A one-dimensional cluster A₃B with contact forces

The real line holds three bosons A of mass 1 and one particle B of mass 5. H = Σpᵢ²/2mᵢ + Σgᵢⱼδ(xᵢ − xⱼ) over six pairs (ħ = 1), where g(AA) = 2 and g(AB) = −3. Is A₃B stable, and where is the bottom E of its spectrum?

Decimal bounds, including those on the margin of stability, are rounded outwards (lower ones down, upper ones up). Percentages come from the printed bounds.

A pair of reduced mass μ has the cusp exp(−κ|x|), with κ = −μg: κ(AA) = −2 × 1/2 = −1 and κ(AB) = 3 × 5/6 = 5/2. So AB is bound at −½ × 5/2 × 3 = −15/4.

Hall–Post: the internal kinetic energy is the sum of the pairs' relative ones with weights (mᵢ + mⱼ)/8, and each weight divides that pair's energy. Dropping the AA repulsion leaves E ≥ −3 × (15/4)/(3/4) = −15.

Barta: E is at least the least Hψ/ψ of any positive ψ. The product ψ of the six cusps cancels every δ, and decays in each gap at the rate a = Σκ of the pairs spanning it. With vᵢ = −∂ᵢ ln ψ/mᵢ, the two orderings up to reflection have
ordering | a | v | Hψ/ψ = −Σ½mv² | probability
AAAB | 1/2, 3, 15/2 | −1/2, −5/2, −9/2, 3/2 | −1/8 − 25/8 − 81/8 − 45/8 = −19 | 1/16
AABA | 1/2, 3, 1/2 | −1/2, −5/2, 1/2, 1/2 | −1/8 − 25/8 − 5/8 − 1/8 = −4 | 15/16
The least value, in AAAB, proves E ≥ −19. The probabilities go as 1/Πa, and averaging gives E ≤ −79/16 = −4.9375.

The v need not be a gradient. Squaring ∂ᵢ + mᵢvᵢ proves E ≥ −max Σ½mv² whenever the separation speeds of two neighbours, before and after their exchange, add up to at least −2g: −4 for AA and 6 for AB. The optimum rounds to this, with v reversed and negated in mirror images.
ordering | v | Σ½mv²
AAAB | 0, −1.07, −3.07, 0.83 | 7.00715
AABA | −0.76, −2.76, 0.24, 2.34 | 6.9794
In AABA, for instance, AA has 2 × (−2) = −4, AB has 3 + 3 = 6 with ABAA and BA has 2.1 + 3.9 = 6 with AAAB. Hence E ≥ −7.00715.

For an upper bound, let the rate in a gap depend freely on the two groups that it separates: a = 1.2 for A–A₂B, 6.4 for B–A₃ and 3.5 for A₂–AB.
ordering | probability | v | Σ½mv² | contacts Σga
AAAB | 0.1579 | −1.2, −2.3, −2.9, 1.28 | 11.67 | 2.4 + 7 − 19.2 = −9.8
AABA | 0.8421 | −1.2, −2.3, 0.46, 1.2 | 4.614 | 2.4 − 10.5 − 3.6 = −11.7
The unrounded entries give E ≤ −5.6725, and sums of 3, 8 and 24 such functions, with identical particles told apart and then symmetrized, give −5.9158, −6.0095 and −6.0418 (1.1 s).

Against E ≤ −6.0418, relative gaps are 148% for Hall–Post, 214% for Barta and 16% for the unrounded v, whose bound is −6.9895 (10 ms). Dropping the AA repulsion lowers that to −11.399. Uncertified, the optimum's multipliers (and the trial state) give probability 0.639 (0.773) to AABA and 0.361 (0.227) to AAAB, while ⟨δ⟩ is 0.29 (0.50) for AA and 1.75 (1.68) for AB.

The same bound on the fragments gives thresholds of at least −5.7988 for A + A₂B, −15/4 for A₂ + AB and 0 for B + A₃. So A₃B is stable, by at least 0.2430, or about 4.0% of |E|.